Confining the equilibrium size of ¹A₁ in two electrons on charges 1, 1, 1 and 1/3 (regular tetrahedron)

Two electrons move in the continuum around fixed point charges: X(1), X(2), X(3) and X(4) form a regular tetrahedron of edge R. In atomic units Ĥ = h₁ + h₂ + 1/r₁₂ + C/R, with h = −∇²/2 − 1/r_X(1) − 1/r_X(2) − 1/r_X(3) − (1/3)/r_X(4). Here C/R is the centres' exact repulsion, so C is 3·(1/3)/1 + 3·1/1 = 4. The point group is C3v, with X(1) at (0.29, 0.50, −0.08)R, X(2) at (0.29, −0.50, −0.08)R, X(3) at (−0.58, 0, −0.08)R and X(4) at (0, 0, 0.73)R. E(R) is the lowest level in ¹A₁ (totally symmetric). Where is its minimum, with the shape held fixed?

Bounds are rounded outwards (lower ones down, upper ones up), and each chord's constant term comes from its rounded slope. Gaps and percentages come from the printed numbers, and the gaps are rounded up.

At each size, h is replaced by certified lower bounds on its levels, and 1/r₁₂ by the smaller (Q r₁₂ Q)⁻¹ on a set Q of orbital pairs. That is Bazley's lower bound on E, and it also gives a ρ below the next level. A normalized ψ of K correlated Gaussians gives the upper bound λ, with residual r = (Ĥ − λ)ψ. For a shift c that makes Ĥ + c positive, (Ĥ − E)(Ĥ − ρ)/(Ĥ + c) ≥ 0. This weighted form of Temple's inequality puts E within the gap μ(ρ + c)/(ρ − λ) of λ, for a certified μ ≥ ⟨r|(Ĥ + c)⁻¹|r⟩, rounded up far enough to cover the rounding of λ. An uncertified scan with a small basis locates the well and guides the choice of sizes. At R = 1.93, where ρ = −0.442 and c = 3.428:

K | λ | weighted gap
8 | −1.1875 | 0.00472·2.986/0.7455 ≤ 0.0190
16 | −1.18898 | 0.000969·2.986/0.74698 ≤ 0.00388
32 | −1.189334 | 0.000110·2.986/0.747334 ≤ 0.000440
64 | −1.1893727 | 1.15×10⁻⁵·2.986/0.7473727 ≤ 0.0000460
128 | −1.18937637 | 1.67×10⁻⁶·2.986/0.74737637 ≤ 0.00000668

The well's lowest upper bound is U = −1.18937637, at R = 1.93. Other sizes, each with its own c, can do with fewer Gaussians where they lie well above that:

R | Bazley | ρ | K | λ | weighted gap | best lower bound L | seconds
0.7 | −0.0426 | 1.624 | 8 | 0.0164 | 0.00680·6.71/1.6076 ≤ 0.0284 | −0.0120 | 10
1.4 | −1.1466 | −0.133 | 16 | −1.11559 | 0.000786·3.71/0.98259 ≤ 0.00297 | −1.11856 | 10
1.8 | −1.2087 | −0.392 | 64 | −1.1865195 | 1.14×10⁻⁵·3.086/0.7945195 ≤ 0.0000443 | −1.1865638 | 24
1.898 | −1.2095 | −0.431 | 128 | −1.18921930 | 1.65×10⁻⁶·2.962/0.75821930 ≤ 0.00000645 | −1.18922575 | 64
1.921 | −1.2090 | −0.439 | 128 | −1.18936430 | 1.51×10⁻⁶·2.979/0.75036430 ≤ 0.00000600 | −1.18937030 | 68
1.93 | −1.2091 | −0.442 | 128 | −1.18937637 | 1.67×10⁻⁶·2.986/0.74737637 ≤ 0.00000668 | −1.18938305 | 68
1.939 | −1.2088 | −0.446 | 128 | −1.18936434 | 1.67×10⁻⁶·2.992/0.74336434 ≤ 0.00000673 | −1.18937107 | 62
1.96 | −1.2087 | −0.453 | 128 | −1.18924583 | 1.53×10⁻⁶·3.007/0.73624583 ≤ 0.00000625 | −1.18925208 | 61
2.05 | −1.2056 | −0.479 | 64 | −1.1874493 | 1.32×10⁻⁵·2.87/0.7084493 ≤ 0.0000535 | −1.1875028 | 23
2.45 | −1.1782 | −0.566 | 32 | −1.163449 | 0.000122·2.702/0.597449 ≤ 0.000552 | −1.164001 | 12
4 | −1.0442 | −0.651 | 8 | −1.0376 | 0.00356·2.509/0.3866 ≤ 0.0232 | −1.0442 | 8.2
8.5 | −0.9664 | −0.662 | 8 | −0.96445 | 0.000832·2.948/0.30245 ≤ 0.00811 | −0.9664 | 8.6
18 | −0.9818 | −0.918 | 8 | −0.98127 | 0.000656·2.94/0.06327 ≤ 0.03049 | −0.9818 | 23
38 | −0.9915 | −0.887 | 8 | −0.99096 | 0.000654·3.088/0.10396 ≤ 0.01943 | −0.9915 | 18

Scaling lengths by R turns R²Ĥ into a kinetic energy plus R times a fixed potential, so R²E is concave and lies above its chords. Between sizes a and b, R²(E − U) is therefore at least its own chord less |U|(R − a)(b − R). Give each size with L > U the reach w = R√((L − U)/|U|), rounded down. By Cauchy–Schwarz, E stays above U between two sizes whose reaches add up to more than the step between them:

R | L − U | w | w + next w, against the step
0.7 | 1.17737637 | 0.696 | 1.037 > 0.7
1.4 | 0.07081637 | 0.341 | 0.4285 > 0.4
1.8 | 0.00281257 | 0.0875 | 0.1088 > 0.098
1.898 | 0.00015062 | 0.0213 | 0.02563 > 0.023
1.921 | 0.00000607 | 0.00433 | —
1.93 | −0.00000668 | no reach | —
1.939 | 0.00000530 | 0.00409 | 0.02409 > 0.021
1.96 | 0.00012429 | 0.02 | 0.1013 > 0.09
2.05 | 0.00187357 | 0.0813 | 0.4383 > 0.4
2.45 | 0.02537537 | 0.357 | 1.747 > 1.55
4 | 0.14517637 | 1.39 | 5.07 > 4.5
8.5 | 0.22297637 | 3.68 | 11.19 > 9.5
18 | 0.20757637 | 7.51 | 22.91 > 20
38 | 0.19787637 | 15.4 | —

For small R, uniting the centres and dropping the electrons' repulsion (1s², charge 10/3) gives E ≥ −100/9 + 4/R, which is at least −1.12 up to R = 0.4. Its reach there is 0.0966, and 0.7926 > 0.3 joins it to R = 0.7. For large R, the lowest level of h is above −0.5615 at R = 38 and never falls on stretching (Lieb and Simon), so from there on E ≥ −1.1230 > U. Over all R, then, E is lowest between R = 1.921 and 1.939 (±0.47%). The chords there, rounded down to R²E ≥ 4.41976307 − 4.58554197R and 4.44133362 − 4.59671842R, keep E above −1.1893848 and −1.1893849, so that minimum is in [−1.1893849, −1.18937637]. E is at least −0.9664 at R = 8.5 and down to −0.99096 or less at 38, so a barrier separates the well from the latter size. Scaling a trial function of kinetic energy T from its own size a gives E(R) ≤ T(a/R)² + (λ − T)(a/R). That is weakest between R = 4 and 8.5, where T = 0.7951 and 0.9784, and keeps E below −0.84 all the way. So the barrier is between 0.22297637 and 0.3493849 high. The minimum is between 0.18937637 and 0.1893849 below separated centres with one 1s electron on a charge 1 and one 1s electron on another charge 1 (−1/2 − 1/2 = −1), a depth known to ±0.0023%. Other ways of breaking up, or of changing shape, may lie lower. Bazley's bounds alone first exceed U at R = 1.4 and 2.45, going outwards.